Temple and Lehmann bounds for the attractive Hellmann potential in the s wave

In the continuum in three dimensions, H = −½∇² + V(r) in atomic units, with V(r) = −(1 + e^(−2r))/r. Bound the lowest level E with ℓ = 0, using N-term polynomials in r times r e^(−1.75r) or in r² times r e^(−0.7r²) as reduced radial functions. Errors are relative to the binding energy.

Bounds are rounded outwards (lower ones down, upper ones up), and Temple's parameter ρ is rounded down. Errors and the gap come from the printed numbers.

Temple's bound, E ≥ ⟨H⟩ − σ²/(ρ − ⟨H⟩) with σ² = ⟨H²⟩ − ⟨H⟩², follows from (H − E)(H − ρ) ≥ 0. It needs a ρ above ⟨H⟩ and no higher than the rest of this sector's spectrum. Interval arithmetic shows V ≥ 0.2444 − 0.00330902/sinh²(0.26r) − 0.3835 coth(0.26r). That Eckart potential, a constant plus ½[s(s − 1)α²/sinh²(αr) − bα coth(αr)] with α = 0.26, s = 0.89 and b = 2.95, adds ½[−b²/(2n + 2s)² − α²(n + s)²] to that constant for n nodes. It therefore has its second level at 0.2444 + ½[−(2.95/3.78)² − 0.4914²] ≈ −0.1809, so take ρ = −0.19. For reference, node counting gives −0.934518949 < E < −0.934518948. The tables give the N-term Ritz upper bound, that state's variance and Temple bound, and Lehmann's lower bound. Brackets give errors from the middle of the node count's interval.

For u = r e^(−1.75r), Hu/u = 0.75/r − 1.53125 − e^(−2r)/r. ⟨1/r⟩ = 7/4 = 1.75 and ⟨e^(−2r)/r⟩ = 343/484 ≈ 0.708678, so ⟨H⟩ ≈ −0.927428. The square is 0.5625/r² − 2.296875/r + 2.3447265625 − 1.5e^(−2r)/r² + 3.0625e^(−2r)/r + e^(−4r)/r², so ⟨H²⟩ ≈ 3.445313 − 4.019531 + 2.344727 − 5.846591 + 2.170325 + 2.858333 ≈ 0.952576 and σ² ≈ 0.09245. Temple subtracts 0.09245/0.7374 ≈ 0.1254.
With u normalized and ru added, the matrices of 1, H and H² are S ≈ [[1, 0.857143], [0.857143, 0.979592]], H ≈ [[−0.927428, −0.820201], [−0.820201, −0.497707]] and G ≈ [[0.952576, 1.16524], [1.16524, 3.08283]]. From the unrounded entries, Ritz's equation is λ² + 0.000607597λ − 0.862165 ≈ 0. Lehmann's bound, the best Temple bound in the span, is the root below ρ of det(G − ρH − λ(H − ρS)), here λ² − 5.52807λ − 6.43060 ≈ 0.
N | Ritz | its σ² | its Temple bound | Lehmann
1 | −0.9274 (0.76%) | 0.0925 | −1.053 (13%) | −1.053 (13%)
2 | −0.9288 (0.61%) | 0.1334 | −1.110 (19%) | −0.988 (5.7%)
3 | −0.93424 (0.030%) | 0.0155 | −0.956 (2.3%) | −0.9386 (0.44%)
4 | −0.934442 (0.0082%) | 0.00487 | −0.9410 (0.69%) | −0.93541 (0.095%)
6 | −0.9345165 (0.00026%) | 0.000258 | −0.93487 (0.038%) | −0.934557 (0.0041%)
8 | −0.93451883 (0.000013%) | 0.0000169 | −0.934542 (0.0025%) | −0.9345212 (0.00024%)
At N = 8 (80 ms), the Ritz state's innermost 1% of probability carries 89% of σ², and its outermost 1% carries under 1%. The node count's ρ = −0.16 would take Lehmann's bound to −0.9345207 (0.00019%).

For u = r e^(−0.7r²), Hu/u = −1/r + 2.1 − 0.98r² − e^(−2r)/r. ⟨1/r⟩ = 0.4√35/√π ≈ 1.3351162, ⟨r²⟩ = 15/14 ≈ 1.0714286 and ⟨e^(−2r)/r⟩ ≈ 0.38730018, so ⟨H⟩ ≈ −0.672416. The square is 1/r² − 4.2/r + 4.41 + 1.96r − 4.116r² + 0.9604r⁴ + 2e^(−2r)/r² − 4.2e^(−2r)/r + 1.96r e^(−2r) + e^(−4r)/r², so ⟨H²⟩ ≈ 2.8000 − 5.6075 + 4.4100 + 1.8692 − 4.4100 + 1.8375 + 2.6539 − 1.6267 + 0.2660 + 0.8204 ≈ 3.0128 and σ² ≈ 2.5607. Temple subtracts 2.5607/0.48242 ≈ 5.308.
Adding r²u gives S ≈ [[1, 1.07143], [1.07143, 1.91327]], H ≈ [[−0.672416, −0.714394], [−0.714394, −0.00134925]] and G ≈ [[3.01283, 1.22985], [1.22985, 2.94093]]. From the unrounded entries, Ritz's equation is λ² − 0.317499λ − 0.665683 ≈ 0. Lehmann's is λ² + 1.70791λ − 16.7264 ≈ 0.
N | Ritz | its σ² | its Temple bound | Lehmann
1 | −0.672 (28%) | 2.56 | −5.99 (541%) | −5.99 (541%)
2 | −0.67244 (28%) | 2.5797 | −6.02 (544%) | −5.04 (439%)
3 | −0.800 (14%) | 2.64 | −5.13 (449%) | −3.50 (275%)
4 | −0.8075 (14%) | 2.829 | −5.39 (477%) | −3.25 (248%)
6 | −0.850 (9.0%) | 3.00 | −5.40 (478%) | −2.65 (184%)
8 | −0.872 (6.7%) | 3.087 | −5.40 (478%) | −2.32 (148%)
At N = 8 (1.8 s), the Ritz state's innermost 1% of probability carries 82% of σ², and its outermost 1% carries 1%.

With ρ = −0.19, the tables give at best −0.9345212 ≤ E ≤ −0.93451883, a gap of 0.00025%.